Weighted clusters for the spin-1/2 XXZ model on a partly diamond-decorated hyperhoneycomb lattice, J = (1, 0.5, 0.3), Δ = 0.5

Spins 1/2 sit on the infinite hyperhoneycomb lattice with each bond of one kind replaced by a bonded pair of sites, each joined to both its ends. Its 3D cell has twelve sites (A1 to A4, B1 to B8), and A4(0,0,−1) is A4 shifted by (0,0,−1) cells. Each cell's 22 bonds form three symmetry classes:
class 1, J₁ = 1: A1–A2, A3–A4(0,0,−1) (original bonds, making dimers)
class 2, J₂ = 0.5: A1–B1, A1–B4, A1–B5(0,1,0), A1–B6(0,1,0), A2–B2, A2–B3, A2–B7(−1,0,0), A2–B8(−1,0,0), A3–B1, A3–B4, A3–B5, A3–B6, A4–B2, A4–B3, A4–B7, A4–B8 (making one-dimensional strands)
class 3, J₃ = 0.3: B1–B4, B2–B3, B5–B6, B7–B8 (making dimers)
H = Σ J (SˣᵢSˣⱼ + SʸᵢSʸⱼ + Δ SᶻᵢSᶻⱼ) counts each bond once, with Δ = 0.5 and ħ = 1. Bound the ground-state energy per site, e.

Bounds are rounded outwards (lower ones down, upper ones up). Gaps and percentages come from the printed numbers.

Let t₁, t₂, t₃ be the means of ⟨SˣSˣ + SʸSʸ⟩ over each class and z₁, z₂, z₃ those of ⟨SᶻSᶻ⟩ over each class. Then e = (1/6)t₁ + (2/3)t₂ + 0.1 t₃ + (1/12)z₁ + (1/3)z₂ + 0.05 z₃. One bond splits by its total Sᶻ, with levels −0.625, 0.375, 0.125 in class 1; −0.3125, 0.1875, 0.0625 in class 2; −0.1875, 0.1125, 0.0375 in class 3. Term by term, e ≥ −(1/6) × 0.625 − (4/3) × 0.3125 − (1/3) × 0.1875 > −0.5834.

Any state bounds e from above. These repeat a unit along the given cell vectors, perhaps with commuting or disjoint gates on top, so that interval arithmetic can evaluate them on the infinite lattice.
optimized unit | repeated by | e ≤
twelve unentangled spins | (1,0,0) (0,1,0) (0,0,1) | −0.1833
twelve spins with 22 commuting gates exp(−iθSᶻSᶻ), one a bond, in local axes | (1,0,0) (0,1,0) (0,0,1) | −0.2219
one 14-site and one 10-site cluster | (1,0,0) (0,2,0) (0,1,−1) | −0.2139
one 14-site and one 10-site cluster joined by four 4-site and two 3-site gates | (1,0,0) (0,2,0) (0,1,−1) | −0.2249

For Anderson's cluster bound, spread one cell's total couplings, 2 for t₁, 8 for t₂, 1.2 for t₃, 1 for z₁, 4 for z₂ and 0.6 for z₃, over the matching terms in a cluster, to make an operator W. Averaged over its symmetry copies, ⟨W⟩ = 12e in the ground state, so e ≥ λ/12 for its lowest eigenvalue λ. The weights can be tuned, and other terms added with weights that cancel over equivalent places, since neither changes that average. These are six of 45 clusters tried with tuned weights, each the best trade-off of bound and simplicity in its size range, except V, picked as a weaker contrast:
I, A1 with its five neighbours: A1, A2, B1, B4, B5(0,1,0), B6(0,1,0)
II, a triangle with one of its four neighbours and four further sites: A3, B1, B4, A4(0,0,−1), B2(0,0,−1), B3(0,0,−1), B7(0,0,−1), B8(0,0,−1)
III, a class-1 bond with its eight neighbours: A1, A2, B1, B2, B3, B4, B5(0,1,0), B6(0,1,0), B7(−1,0,0), B8(−1,0,0)
IV, A1 with its five neighbours and six further sites: A1, A2, B1, B4, B5(0,1,0), B6(0,1,0), A3, A3(0,1,0), B2, B3, B7(−1,0,0), B8(−1,0,0)
V, A1 with its five neighbours and six further sites: A1, A2, B1, B4, B5(0,1,0), B6(0,1,0), A3, A3(0,1,0), B5, B6, B1(0,1,0), B4(0,1,0)
VI, a class-1 bond with its eight neighbours and four further sites: A1, A2, B1, B2, B3, B4, B5(0,1,0), B6(0,1,0), B7(−1,0,0), B8(−1,0,0), A3, A4, A3(0,1,0), A4(−1,0,0)

The table has certified lower bounds on e, with the number of free weights in brackets. The gap is from a row's best bound to the best trial state's energy, relative to that energy's magnitude, 0.2249.
cluster | sites | bonds by class | equal weights | tuned weights | added pair terms | added four-site terms | gap | seconds
I | 6 | 1+4+2 | −0.2439 | none free | none free | none free | 8.4% | 0.2
II | 8 | 1+6+3 | −0.2495 | −0.2401 (4) | −0.2357 (6) | −0.2355 (38) | 4.7% | 1
III | 10 | 1+8+4 | −0.2351 | none free | none free | none free | 4.5% | 0.7
IV | 12 | 1+12+4 | −0.2520 | −0.2327 (6) | −0.2324 (12) | not run | 3.3% | 3
V | 12 | 1+12+4 | −0.2557 | −0.2387 (6) | −0.2364 (12) | not run | 5.1% | 3
VI | 14 | 1+16+4 | −0.2655 | −0.2319 (2) | none free | not run | 3.1% | 5
On VI, tuned weights close 83% of the gap from −0.2655 and added pair terms none. The 10 sites of III beat the 12 of V by 0.0013.

Number the sites of IV from 1 to 12. Each row's terms share its weight evenly.
for | terms | equal weight | mean in a ground state of that W | tuned weight
t₁ | 1–2 | 2 | −0.320 | 2
t₂ | 1–3, 1–4, 1–5, 1–6 | 8/3 | −0.233 | 5.92
t₂ | 2–9, 2–10, 2–11, 2–12 | 8/3 | −0.270 | 2.04
t₂ | 3–7, 4–7, 5–8, 6–8 | 8/3 | −0.344 | 0.04
t₃ | 3–4, 5–6 | 0.6 | 0.208 | 0.66
t₃ | 9–10, 11–12 | 0.6 | 0.261 | 0.54
z₁ | 1–2 | 1 | −0.104 | 1
z₂ | 1–3, 1–4, 1–5, 1–6 | 4/3 | −0.053 | 1.21
z₂ | 2–9, 2–10, 2–11, 2–12 | 4/3 | −0.045 | 1.94
z₂ | 3–7, 4–7, 5–8, 6–8 | 4/3 | −0.138 | 0.85
z₃ | 3–4, 5–6 | 0.3 | 0.042 | 0.25
z₃ | 9–10, 11–12 | 0.3 | −0.011 | 0.35
Equal weights let t₂ be −0.344 on 3–7 but −0.233 on the equivalent 1–3. Tuning gives these two terms the weights 0.010 and 1.5, and both means become −0.282 in a mixture of the tuned W's lowest states. For total Sᶻ = 0, 1, 2, 3, 4, W's lowest levels are −2.7918, −2.7912, −2.7633, −2.6139, −2.2543, and no other sector goes below the least of them. With these rounded weights, interval Cholesky factorization proves W ≥ −2.7918, so e ≥ −0.2327.

That optimum still tells apart operators that the lattice makes equivalent. Added terms equalize the set below, the best of up to four tried, using one of the six further free weights.
added terms | mean beforehand | weight
SˣSˣ + SʸSʸ on 1–9, 1–10, 1–11, 1–12 | 0.223 | −0.88
SˣSˣ + SʸSʸ on 2–3, 2–4, 2–5, 2–6 | 0.226 | 0.88
The twelve earlier weights are now 2, 7.55, 0.39, 0.06, 0.9, 0.3, 1, 2.28, 0.86, 0.86, 0.39, 0.21. With this rounding, W ≥ −2.7902, so e ≥ −0.2326, a gain of 0.0001. The table's −0.2324 comes from a separate certificate, with all twelve free weights tuned to seven decimals.

The best lower bound is the table's entry for VI with tuned weights, whose certificate isn't printed. So −0.2319 ≤ e ≤ −0.2249, which is 0.0416 to 0.0486 below the unentangled state's −0.1833. Diagonalizing 12 sites with periods (1,0,0) (0,1,0) (0,0,1) gives an uncertified −0.2328, which the lower bound rules out for the infinite lattice.
uncertified mean | optimum of cluster VI | best trial state | difference × coefficient in e
t₁ | −0.2743 | −0.2732 | 0.0002
t₂ | −0.2788 | −0.2681 | 0.0071
t₃ | 0.2447 | 0.2322 | −0.0013
z₁ | −0.0695 | −0.0698 | −0.00003
z₂ | −0.0575 | −0.0570 | 0.0002
z₃ | 0.0053 | 0.0177 | 0.0006
The last column adds up to 0.0068, which differs from cluster VI's gap of 0.0070 owing to rounding.

Retuning cluster IV, without added terms, at other values of Δ gives these bounds, beside some of its uncertified means:
Δ | e ≥ | z₁ | z₂ | z₃
−0.1 | −0.2077 | −0.05 | −0.04 | 0.01
0.1 | −0.2152 | −0.05 | −0.05 | 0.01
0.3 | −0.2235 | −0.06 | −0.05 | 0.002
0.7 | −0.2430 | −0.08 | −0.07 | 0.01
0.9 | −0.2556 | −0.10 | −0.09 | 0.04
1.3 | −0.2979 | −0.18 | −0.19 | 0.19
Used as a trial state at another Δ, the original ground state has energy e + ((1/6)z₁ + (2/3)z₂ + 0.1 z₃)(Δ − 0.5), which can't be below that row's bound. Since e ≤ −0.2249, Δ = 0.9 gives (1/6)z₁ + (2/3)z₂ + 0.1 z₃ ≥ (−0.2556 + 0.2249)/0.4 ≥ −0.077 and Δ = −0.1 gives (1/6)z₁ + (2/3)z₂ + 0.1 z₃ ≤ (−0.2077 + 0.2249)/(−0.6) ≤ −0.028.